The scattering length of the finite-range potential (1 − r)²/r in the s wave, bounded by its Born series

In the continuum in three dimensions, H = −∇² + g v(r) (ħ = 1, mass ½), with v(r) = (1 − r)²/r for r < 1 and v = 0 beyond. At zero energy and ℓ = 0 the radial function R approaches 1 − a/r. How tightly do N Born terms confine a at g = −2.8 and g = 15, and what changes with ℓ = 1?

Bounds are rounded outwards (lower ones down, upper ones up), as is the limit on the eigenvalues x, but coefficients in formulas go to the nearest. Percentages, except shares of μ, come from the printed numbers.

Expand R = Σ(−g)ⁿfₙ from the free solution f₀ = 1. Later orders are bounded and solve −fₙ₊₁″ − 2fₙ₊₁′/r = v fₙ with fₙ₊₁′(1) = −fₙ₊₁(1). Then a = m₀g − m₁g² + m₂g³ − …, with mₙ = fₙ₊₁(1).

v f₀ = 1/r − 2 + r
f₁ = 1/3 − r/2 + r²/3 − r³/12
m₀ = 1/12 ≈ 0.08333333
v f₁ = 1/(3r) − 7/6 + 5r/3 − 5r²/4 + r³/2 − r⁴/12
f₂ = 19/240 − r/6 + 7r²/36 − 5r³/36 + r⁴/16 − r⁵/60 + r⁶/504
m₁ = 1/63 ≈ 0.01587302
v f₂ = 19/(240r) − 13/40 + 437r/720 − 25r²/36 + 77r³/144 − 101r⁴/360 + 493r⁵/5040 − 13r⁶/630 + r⁷/504
f₃ = 1363/79380 − 19r/480 + 13r²/240 − 437r³/8640 + 5r⁴/144 − 77r⁵/4320 + 101r⁶/15120 − 493r⁷/282240 + 13r⁸/45360 − r⁹/45360
m₂ = 1187/362880 ≈ 0.003271054
m₃ = 53233/77837760, m₄ ≈ 0.0001434291, m₅ ≈ 0.00003010151, m₆ ≈ 6.318437×10⁻⁶

These are moments of a positive measure μ on the eigenvalues x of the Birman–Schwinger kernel K = √v (−∇²)⁻¹ √v, and a = ∫ g dμ/(1 + gx). Here Tr K = 1/3 ≈ 0.33333 and Tr K² = 17/360 ≈ 0.047222, which exceeds each x², so 0 < x < 1/4.6. For g > −4.6, Jensen's inequality for dμ shows that (g/12)/(1 + 4g/21) is below a for repulsion and above it for attraction. For x dμ it gives a ≤ g/12 − (g²/63)/(1 + 1187g/5760). For (1 − 4.6x)dμ, whose mean is (m₁ − 4.6m₂)/(m₀ − 4.6m₁) = 1499/18720, it gives a ≥ (6760g/413861)/(1 + 1499g/18720) + 0.0669993g/(1 + 5g/23). With m₀m₂ − m₁² = 629/30481920, m₀m₃ − m₁m₂ = 33149/6538371840 and m₁m₃ − m₂² ≈ 1.5571×10⁻⁷, the two-point Gauss rule sharpens the first formula to (g/12 + 17383g²/3777774)/(1 + 66298g/269841 + 0.00754599g²). Decimals are shown rounded, while these formulas, the Born sums and the bounds use unrounded ones. The tables use such rules for N moments, fixing nodes at the ends of the range as needed (Radau, Lobatto), and gaps are relative to a as found by direct integration.

At g = −2.8 the sector has no bound state, since 2.8 < 4.6:
N | Born sum | lower | upper | gap
1 | −0.2333 | −0.597 | −0.233 | 68%
2 | −0.3578 | −0.552 | −0.500 | 9.8%
3 | −0.4296 | −0.5384 | −0.5275 | 2.1%
4 | −0.4716 | −0.5339 | −0.53137 | 0.48%
5 | −0.4963 | −0.53164 | −0.5314856 | 0.029%
6 | −0.5108 | −0.5314984 | −0.531490919 | 0.0014%
Direct integration (uncertified) gives −0.531491005, so the four-term sum misses by 11% and the Gauss rule by 0.023%.

At g = 15 the series diverges, its radius being below m₀/m₁ ≈ 5.250:
N | Born sum | lower | upper | gap
1 | 1.250 | 0.293 | 1.250 | 266%
2 | −2.321 | 0.324 | 0.412 | 24%
3 | 8.718 | 0.347 | 0.378 | 8.6%
4 | −25.90 | 0.3580 | 0.3684 | 2.9%
5 | 83.01 | 0.35839 | 0.35947 | 0.30%
6 | −259.9 | 0.359199 | 0.35939 | 0.053%
7 | 819.7 | 0.359203 | 0.3592155 | 0.0035%
Direct integration (uncertified) gives 0.3592138, so the upper bound has 88% of the slack at N = 4. The hard sphere's a ≤ 1 beats the upper bound up to N = 1.

With ℓ = 1, R approaches r − a/r², R/r = Σ(−g)ⁿfₙ, f₀ = 1 and −fₙ₊₁″ − 4fₙ₊₁′/r = v fₙ with fₙ₊₁′(1) = −3fₙ₊₁(1):
v f₀ = 1/r − 2 + r
f₁ = 1/9 − r/4 + r²/5 − r³/18
m₀ = 1/180 ≈ 0.005555556
v f₁ = 1/(9r) − 17/36 + 73r/90 − 127r²/180 + 14r³/45 − r⁴/18
f₂ = 79/10800 − r/36 + 17r²/360 − 73r³/1620 + 127r⁴/5040 − 7r⁵/900 + r⁶/972
m₁ = 1/6804 ≈ 0.0001469724
v f₂ = 79/(10800r) − 229/5400 + 1189r/10800 − 271r²/1620 + 7373r³/45360 − 11707r⁴/113400 + 28429r⁵/680400 − 239r⁶/24300 + r⁷/972
f₃ = 98099/257191200 − 79r/43200 + 229r²/54000 − 1189r³/194400 + 271r⁴/45360 − 7373r⁵/1814400 + 11707r⁶/6123600 − 28429r⁷/47628000 + 239r⁸/2138400 − r⁹/104976
m₂ = 13897/2694384000 ≈ 5.157765×10⁻⁶
m₃ = 3127/15762146400
Now Tr K = 1/9 ≈ 0.11111 and Tr K² = 37/16200 ≈ 0.0022840, so 0 < x < 1/20. For g > −20, 0.00393387g/(1 + 5903g/352440) + 0.00162168g/(1 + g/20) ≤ a ≤ g/180 − (g²/6804)/(1 + 13897g/396000). At g = −2.8 that is −0.0168368 ≤ a ≤ −0.0168333, around the integrated −0.016834771, a gap of 0.021% instead of 2.1%. The Gauss rule (g/180 + 0.000124056g²)/(1 + 0.0487851g + 0.000362212g²) gives a ≤ −0.016834747. Numerically, the largest x is 1/24.41 instead of 1/4.764, and its share of μ 49% instead of 89%.